Bottom of the lowest band, from local energies, in a simple cubic lattice with space group P4̄3m

A particle in the infinite continuum has H = −∇² + V, where

V = 0.3 C₁ + 0.2 C₂ − 0.8 C₃
C₁ = cos x + cos y + cos z
C₂ = cos(x + y) + cos(x − y) + cyclic
C₃ = sin x sin y sin z

Lengths are in units of a/2π and energies of (2πħ/a)²/2m, for a cube of side a. Reciprocal vectors G = (h, j, l) have integer entries, and |G|² = h² + j² + l². Bound the least energy E₀, which is measured from V's mean. “+ cyclic” adds the two images, under x → y → z → x, of all the terms before it in its sum.

Bounds are rounded outwards (lower ones down, upper ones up). Percentages come from the printed numbers.

Term by term V ≥ −(0.3×3 + 0.2×6 + 0.8×1) = −2.9, and subdividing the cell proves V ≥ v = −0.885. To improve on E₀ ≥ −0.885, write H = (∇ + ∇S)†·(∇ + ∇S) + ε, with S real and periodic. Here ε = V + ∇²S − |∇S|² is the local energy of exp(−S). The first term is nonnegative and annihilates exp(−S), so min ε ≤ E₀ ≤ max ε (Barta).

Build S from C₁, C₂ and C₃. Each symmetrized wave C below has −∇²C = tC, so its coefficient in ∇Cᵢ·∇Cⱼ is that in CᵢCⱼ times (tᵢ + tⱼ − t)/2.

wave | t | size at most
C₁ | 1 | 3
C₂ | 2 | 6
C₃ | 3 | 1
C₄ = cos x cos y cos z | 3 | 1
C₅ = cos 2x + cos 2y + cos 2z | 4 | 3
C₆ = cos 2x cos y + cos 2x cos z + cyclic | 5 | 6
C₇ = cos 2x cos y cos z + cyclic | 6 | 3
C₈ = sin 2x sin y sin z + cyclic | 6 | 3
C₉ = cos(2x + 2y) + cos(2x − 2y) + cyclic | 8 | 6
C₁₀ = sin 2x sin 2y sin z + cyclic | 9 | 3
C₁₁ = cos 2x cos 2y cos 2z | 12 | 1

C₁² = 3/2 + C₂ + (1/2) C₅, so |∇C₁|² = 3/2 − (1/2) C₅
C₁C₂ = 2 C₁ + 6 C₄ + C₆, so ∇C₁·∇C₂ = 2 C₁ − C₆
C₁C₃ = (1/2) C₈, so ∇C₁·∇C₃ = −(1/2) C₈
C₂² = 3 + 2 C₂ + 2 C₅ + 4 C₇ + (1/2) C₉, so |∇C₂|² = 6 + 2 C₂ − 4 C₇ − C₉
C₂C₃ = (1/2) C₁₀, so ∇C₂·∇C₃ = −C₁₀
C₃² = 1/8 − (1/8) C₅ + (1/16) C₉ − (1/8) C₁₁, so |∇C₃|² = 3/8 − (1/8) C₅ − (1/16) C₉ + (3/8) C₁₁

For S = s₁C₁ + s₂C₂ + s₃C₃, ε has mean −1.5 s₁² − 6 s₂² − 0.375 s₃², and its terms include C₁ times 0.3 − s₁ − 4 s₁s₂, C₂ times 0.2 − 2 s₂ − 2 s₂² and C₃ times −0.8 − 3 s₃.

The coefficients 0.3, 0.1 and −4/15 would make ∇²S cancel V. Tuned for a term-by-term estimate, S = 0.22 C₁ + 0.091 C₂ − 0.26 C₃ gives
ε = −0.147636 − 0.00008 C₁ + 0.001438 C₂ − 0.02 C₃ + 0.03265 C₅ + 0.04004 C₆ + 0.033124 C₇ − 0.0572 C₈ + 0.012506 C₉ − 0.04732 C₁₀ − 0.02535 C₁₁.
The waves add up to at most 0.8804 in size, so E₀ ≥ −1.029, which is no better than v.

Tuned for the true minimum, S = 0.17 C₁ + 0.079 C₂ − 0.25 C₃ gives
ε = −0.1042335 + 0.07628 C₁ + 0.029518 C₂ − 0.05 C₃ + 0.0222625 C₅ + 0.02686 C₆ + 0.024964 C₇ − 0.0425 C₈ + 0.01014725 C₉ − 0.0395 C₁₀ − 0.0234375 C₁₁.
At (0, π, π), ε ≈ −0.214, and subdivision proves −0.224 ≤ ε ≤ 0.65 everywhere.

Since min ε is concave in S, it can be maximized numerically, and then proved by subdivision. The listed waves join S in order of their terms' sizes in the last ε above. The shortfall is measured from the upper end of −0.14347 ≤ E₀ ≤ −0.14346, which Ritz's method and a Schur complement give in 801 fully symmetric functions (the ground state is positive, so it has that symmetry).

waves in S | rounded coefficients of C₁, C₂, C₃ | E₀ ≥ | relative shortfall | time
C₁, C₂ and C₃ | 0.17, 0.078, −0.24 | −0.222 | 55% | 0.5 s
+ C₆, C₈ | 0.19, 0.073, −0.24 | −0.206 | 44% | 1.8 s
+ C₅, C₇, C₁₀ | 0.20, 0.086, −0.26 | −0.177 | 23% | 0.5 s
+ C₄, C₉, C₁₁ | 0.21, 0.085, −0.26 | −0.1532 | 6.8% | 0.6 s
+ 11 more from the previous row's ε | 0.21, 0.087, −0.26 | −0.1468 | 2.3% | 0.8 s

The dual of the first row minimizes the energy over densities subject only to the uncertainty relation ⟨−∇²⟩ ≥ (1/4) ⟨C₁⟩²/⟨3/2 − (1/2) C₅⟩ and those for other mixtures of C₁, C₂ and C₃. These means are uncertified:

mean of | relaxed density | ground state
C₁ | −0.53 | −0.45
C₂ | −0.53 | −0.27
C₃ | 0.100 | 0.061
−∇² | 0.12 | 0.095

Second-order perturbation theory gives −0.3²×(3/2)/1 − 0.2²×3/2 − 0.8²×(1/8)/3 ≈ −0.2217, which is provably too low, by about 55% of |E₀|.